Delsarte–Yudin and Cohn–Woo three-point bounds for 23 axes on ℝP⁸ with the frame potential (1 − r²)³

N = 23 undirected axes in ℝ⁹ act as classical particles. Two at an angle θ have the distance r = sin θ. The energy E sums (1 − r²)³ over all 253 pairs, and E₀ is its minimum.

Bounds are rounded outwards (lower ones down, upper ones up). The percentages that pairs and triples leave or close come from the printed bounds.

With t = cos²θ, a pair has f(t) = t³. The zonal polynomials of ℝP⁸ are P₁ = (9t − 1)/8, P₂ = (143t² − 66t + 3)/80, P₃ = (221t³ − 195t² + 39t − 1)/64, P₄ = (969t⁴ − 1292t³ + 510t² − 60t + 1)/128, … By the addition theorem, each structure factor S_k = 1 + (2/23) Σ_pairs P_k(t) is a sum of squares. For h = Σ c_k P_k,
E = 264.5 c₀ − 11.5 h(1) + Σ_pairs (f − h) + 11.5 Σ_(k≥1) c_k S_k,
so E₀ ≥ 264.5 c₀ − 11.5 h(1) if h ≤ f and c₁, c₂, … ≥ 0.

Where should h touch f? The uniform moments are ⟨t^j⟩ = 1/9, 1/33, … If S₁ to S_m vanished, a particle's 22 partners would have Σ t^j = 23⟨t^j⟩ − 1 = 14/9, −10/33, … up to j = m. Rule m, the Gauss or Radau quadrature for these sums, puts w partners at each root t of a polynomial. As f's derivatives are nonnegative, its Hermite interpolant there is an h ≤ f. Each has c_k ≥ 0, and proves E₀ ≥ 11.5 Σ w f. The last column is the rule's own 1 + Σ w P_(m+1)(t), which no real configuration can make negative. All entries are calculated from the unrounded t and w.
m | polynomial | t (w) | f(t) | lower bound | S_(m+1)
1 | 99t − 7 | 0.071 (22) | 0.0003535 | 0.0894 | 0.74
At m = 2, the rule has a root outside (0, 1). Rule 1 has S₃ = 1.3, S₄ = 0.81, S₅ = 1.1, S₆ = 0.96, S₇ = 1.0, and nothing negative up to k = 12, so by duality those degrees add nothing.

The tangent at t = 0.07 is, to 6 decimals,
h = 0.000343 + 0.0147(t − 0.07)
= −0.000686 + 0.0147t
= 0.000947 + 0.013067 P₁.
Here f − h = (t − 0.07)² f⁽²⁾(ξ)/2 ≥ 0, h(1) = 0.014014 and E₀ ≥ 0.089.

Rule 1 needs equiangular axes with Σ_z (x·z)(z·y) = (23/9) x·y. Among the 21 triangles on a pair, positive minus negative products of cosines would number (5/9)/√t = 2.0893, so 11.545 would be positive, which isn't an integer. About one particle, each of its partners would see others at azimuthal cosines 0.21 (×11.545), −0.362 (×9.455), so (from the unrounded values) their structure factors on S⁷ would start 0, 0, 0.94, 0.69, 1.27, 1.32.

For three distinct particles x, y, z let u = x·y, v = x·z, p = y·z − uv and q = (1 − u²)(1 − v²). The zonal polynomials of the azimuths about x become Q₀ = 1, Q₁ = p, Q₂ = (8p² − q)/7, Q₃ = (10p³ − 3pq)/7, Q₄ = (40p⁴ − 20p²q + q²)/21, Q₅ = (56p⁵ − 40p³q + 5pq²)/21, … Averaged over triples, for i, j of the parity of k, M_k[i, j] = 21⟨u^i v^j Q_k⟩ + ⟨u^(i+j) (1 − u²)^k⟩ is positive semidefinite, by the same addition theorem, and the Gram determinant requires q ≥ p². A semidefinite program adds this up to total degree D, and interval arithmetic verifies its bound (D = 20 lost precision and is left out).
D | moments | nearest shells t (w) with w > 0.06, uncertified | lower bound | seconds
8 | 14 | 0.07 (22) | no gain | 0.2
12 | 33 | 0.07 (22) | no gain | 0.5
16 | 63 | 0.07 (22) | no gain | 3.4

The best of 1000 numerical descents has, numerically, 5 kinds of site (7 + 7 + 7 + 1 + 1), with t from 0.042 to 0.111. Its verified energy gives 0.0894 ≤ E₀ ≤ 0.1095. Pairs alone leave 18% of the upper bound. Triples close 0% of that at D = 8, 0% at D = 12 and 0% at D = 16, leaving 18%.